A lower bound from overlapping impurity models for a 10-site piece of the triangular lattice in the Hubbard model

The sites, with one orbital each, lie on a triangular grid:

 1   2
   3   4   5   6
         7       8
           9  10

The 13 nearest-neighbour bonds are 1–2–3–4–5–6, 9–10, 1–3, 2–4, 4–7, 5–7, 6–8, 7–9 and 8–10. The Hamiltonian is H = −t Σ hᵢⱼ + U Σ nᵢ↑nᵢ↓, where hᵢⱼ = Σσ (c†ᵢσ cⱼσ + h.c.) hops along a bond. Here t = −1 and U = 4, so energies are in units of |t|.

We bound E₀, the lowest energy of this finite lattice model with 11 electrons, by writing H as small impurity models plus free electrons.

Bounds are rounded outwards (lower ones down, upper ones up). Gaps and their percentages come from the printed numbers.

The one-electron levels are −2, −1.928, −1 (three times), −0.277, 1, 1.277, 2 and 2.928, so 11 free electrons leave an open shell, with one in the orbital at −0.277. The best determinant found gives −2.987 and a Lanczos vector of spin 1/2 over 52,920 determinants gives E₀ ≤ −4.364. The difference, 1.377, serves as the correlation energy.

Let P be the spin-summed density matrix of free electrons at a temperature τ. For τ = 1, the best of seven tried for single sites, the chemical potential is 0.21 and the occupations, each rounded from its full value, are 1.80, 1.79, 1.54 (×3), 1.24, 0.62, 0.51, 0.29 and 0.12. In P, site i is tied to just one other orbital, its bath fᵢ ∝ Σ Pᵢⱼcⱼ over j ≠ i. Since 4n↑n↓ = 2(n − 1)² + 2(n − 1), we take from H, for each site, the two-orbital piece 2(nᵢ − 1)² − vΣσ(c†ᵢσfᵢσ + h.c.) + a(nᵢ − 1) + b(Σσ f†ᵢσfᵢσ − 1), with fᵢ normalized. What remains has no interaction, and the lowest energies of all the parts add up to a lower bound, although the fᵢ overlap. A piece's lowest energy is taken over all electron numbers. Below, fᵢ is row i of 100P, rounded and without its smallest entries, for the first of the equivalent sites; v, a and b are tuned; and the slack is the piece's mean in the symmetry-averaged trial state less its bound.

sites | fᵢ ∝ | v | a | b | energy ≥ | slack
1 | −38c₂ − 38c₃ + 4c₅ + 4c₇ | 0.55 | −0.5 | 0.45 | −0.5508 | 0.161
2, 3 | −40c₃ − 38c₁ − 33c₄ + 2c₅ + 2c₆ + 2c₇ + 2c₉ | 0.58 | −0.8 | 0.37 | −0.6358 | 0.144
4 | −36c₅ − 36c₇ − 33c₂ − 33c₃ + 2c₈ + 2c₁₀ | 0.68 | −0.22 | 0.58 | −0.7385 | 0.219
5, 7 | −38c₆ − 38c₇ − 36c₄ + 5c₁₀ + 4c₁ + 2c₂ + 2c₃ − 2c₈ | 0.65 | −0.38 | 0.12 | −0.6590 | 0.157
6, 9 | −41c₈ − 38c₅ + 5c₉ + 2c₂ + 2c₃ | 0.58 | −0.32 | 0.02 | −0.5396 | 0.116
8, 10 | −41c₆ − 41c₁₀ + 5c₇ + 2c₄ − 2c₅ | 0.65 | −0.43 | 0.04 | −0.6567 | 0.110

The 10 pieces add up to at least −6.2715. H's one-body matrix less theirs has eigenvalues e = −0.6432, −0.2175, 0.2350, 0.3734, 0.3777, 0.3841, 0.3855, 0.3891, 0.4504 and 0.7155, and the remainder is Σ e(n − 1) over those orbitals, plus (U/2)(11 − 10) = 2. With 11 electrons Σ e(n − 1) is at least −1.816, so E₀ ≥ 2 − 1.816 − 6.2715 = −6.0875. The 10 pieces' slacks add up to 1.434, which is 83% of the 1.7235 between this and the upper bound.

With P unrounded, τ sets how far the baths reach. A piece can also be a bond with its baths (orthogonalized to it and each other), any one-body terms and tuned shares of U. Each bound is found and verified in about 0.1 s for sites and 1.2 s for bonds, and gaps are shares of the correlation energy.

τ | neighbours' share of Σ Pᵢⱼ², i ≠ j | E₀ ≥ from 10 sites | gap | E₀ ≥ from 13 bonds | gap
0.1 | 91% | −6.342 | 144% | −5.358 | 72%
0.2 | 92% | −6.234 | 136% | −5.336 | 71%
0.3 | 93% | −6.157 | 130% | −5.295 | 68%
0.5 | 96% | −6.094 | 126% | −5.189 | 60%
0.7 | 98% | −6.051 | 123% | −5.087 | 53%
1 | 99% | −6.046 | 122% | −4.992 | 46%
2 | 99.9% | −6.155 | 130% | −5.080 | 52%

At τ = 1, the 17 connected triples with their baths (up to six orbitals, 28 s) give E₀ ≥ −4.627, a gap of 19%. Without baths, the bounds and gaps are −10.123 (418%) for sites, −8.438 (296%) for bonds, −6.308 (141%) for triples and −5.162 (58%) for connected sets of four. At best, −4.627 ≤ E₀ ≤ −4.364. At other U, the best of those temperatures give:

U | best determinant | E₀ ≤ | τ | E₀ ≥ from sites | gap | τ | E₀ ≥ from bonds | gap
0.5 | −12.6294 | −12.6614 | 0.3 | −12.8876 | 707% | 0.1 | −12.7196 | 182%
1 | −11.133 | −11.261 | 0.3 | −11.684 | 330% | 0.5 | −11.399 | 108%
2 | −8.171 | −8.681 | 0.5 | −9.532 | 167% | 0.7 | −8.964 | 55%
8 | 3.578 | 1.940 | 2 | −0.612 | 156% | 2 | 0.843 | 67%